Bounds on the charge gap of a ring of 11 sites with bonds to first and second neighbours in the Hubbard model

The 11 sites have one orbital each, and the 22 bonds are 1–2–…–11, 1–3, 1–10, 1–11, 2–4, 2–11, 3–5, 4–6, 5–7, 6–8, 7–9, 8–10 and 9–11. The Hamiltonian is H = −t Σ hᵢⱼ + U Σ nᵢ↑nᵢ↓, where hᵢⱼ = Σσ (c†ᵢσ cⱼσ + h.c.) hops along a bond. Here t = 1 and U = 3, so energies are in units of t.

E(N) is the lowest energy of this finite lattice model with N electrons and any spin. We bound Δ = E(12) + E(10) − 2E(11).

Bounds are rounded outwards (lower ones down, upper ones up). Differences and percentages come from the printed numbers.

The one-electron levels are −4, −2.513 (twice), 0.236 (twice), 0.479 (twice), 1.594 (twice) and 2.204 (twice), so 11 free electrons leave an open shell, with one in the two orbitals at 0.479.

energy | N = 10 | N = 11 | N = 12 | second difference
free electrons | −17.108 | −16.629 | −16.150 | 0.000
least interaction energy | 0 | 0 | 3 | 3
best determinant found (upper bounds) | −10.906 | −8.950 | −6.766 | 0.228
Lanczos vector (upper bounds) | −11.915 | −10.049 | −7.885 | 0.298

The Lanczos vectors have spins 0, 1/2 and 1. To prove Δ > 0, lower bounds on E(10) and E(12) must add up to more than 2×(−10.049) = −20.098. For each N we minimize ⟨H⟩ over moments for which ⟨A†B⟩ is a positive semidefinite matrix and ⟨A†(Σnᵢ − N)⟩ = 0, averaging over the 22 permutations of the sites that preserve H, and verify the dual solution in interval arithmetic. For N = 11 every multiplet has a member with total Sᶻ = ½, so that is fixed too. Rung 0 draws A and B from 1, cᵢσ, nᵢ, nᵢ↑nᵢ↓, cᵢ↑cᵢ↓ and the spins Sᵢ, and each later rung adds a family, all together with adjoints, spin-rotated images and i ↔ j.

rung | added | most moments | seconds | E(10) ≥ | E(11) ≥ | E(12) ≥ | Δ ≥ | Δ ≤
0 | – | 53 | 0.2 | −17.108 | −16.629 | −13.150 | −10.160 | 13.458
1 | nᵢ↓cᵢ↑ on the 11 sites | 73 | 0.2 | −13.566 | −11.903 | −9.730 | −3.198 | 4.006
2 | Sᶻᵢcⱼ↑ + S⁻ᵢcⱼ↓ on the 22 bonds | 247 | 0.9 | −12.587 | −10.976 | −8.945 | −1.434 | 2.152
3 | Sᶻᵢcₖ↑ + S⁻ᵢcₖ↓ on the 22 pairs i, k two bonds apart | 575 | 5.1 | −12.358 | −10.616 | −8.495 | −0.755 | 1.432
4 | nᵢcⱼ↑ on the 22 bonds | 970 | 18 | −12.337 | −10.603 | −8.483 | −0.722 | 1.406
5 | c†ⱼ↓cᵢ↑cᵢ↓ on the 22 bonds | 1481 | 32 | −12.311 | −10.574 | −8.455 | −0.668 | 1.348
6 | c†ᵢσ cⱼσ′ and cᵢσ cⱼσ′ on the 22 bonds | 1688 | 44 | −12.295 | −10.564 | −8.451 | −0.648 | 1.328

No rung decides the sign of Δ, which the trial states put at 0.298. The last brackets on the three energies are 0.380, 0.515 and 0.566 wide, which makes that on Δ 1.976 wide, or 663% of the trial states' |Δ|.

Rung 6 gives these bounds when it is told less about the sector.

rung 6 with | E(10) ≥ | E(11) ≥ | E(12) ≥ | Δ ≥ | Δ ≤
no condition on Sᶻ | −12.295 | −10.585 | −8.451 | −0.648 | 1.370
only ⟨Σnᵢ⟩ = N | −12.295 | −10.585 | −8.451 | −0.648 | 1.370

These are some of the last rung's uncertified moments, with the symmetry-averaged trial states' in brackets.

moment | N = 10 | N = 11 | N = 12
⟨n₁⟩ | 0.909 (0.909) | 1.000 (1.000) | 1.091 (1.091)
Σ⟨nᵢ↑nᵢ↓⟩ | 1.172 (1.282) | 1.553 (1.750) | 2.084 (2.317)

Around other electron numbers, rung 6 gives:

N | E(N) ≥ | E(N) ≤ | Δ ≥ | trial Δ | Δ ≤
7 | −15.319 | −15.211 | – | – | –
8 | −14.523 | −14.270 | −0.318 | 0.182 | 0.688
9 | −13.539 | −13.147 | −0.524 | 0.109 | 0.893
10 | −12.295 | −11.915 | −0.273 | 0.634 | 1.394
11 | −10.564 | −10.049 | −0.648 | 0.298 | 1.328
12 | −8.451 | −7.885 | −0.757 | 0.191 | 1.323
13 | −5.963 | −5.530 | −0.636 | 0.099 | 0.965
14 | −3.245 | −3.076 | 0.580 | 1.298 | 1.636
15 | 0.391 | 0.676 | – | – | –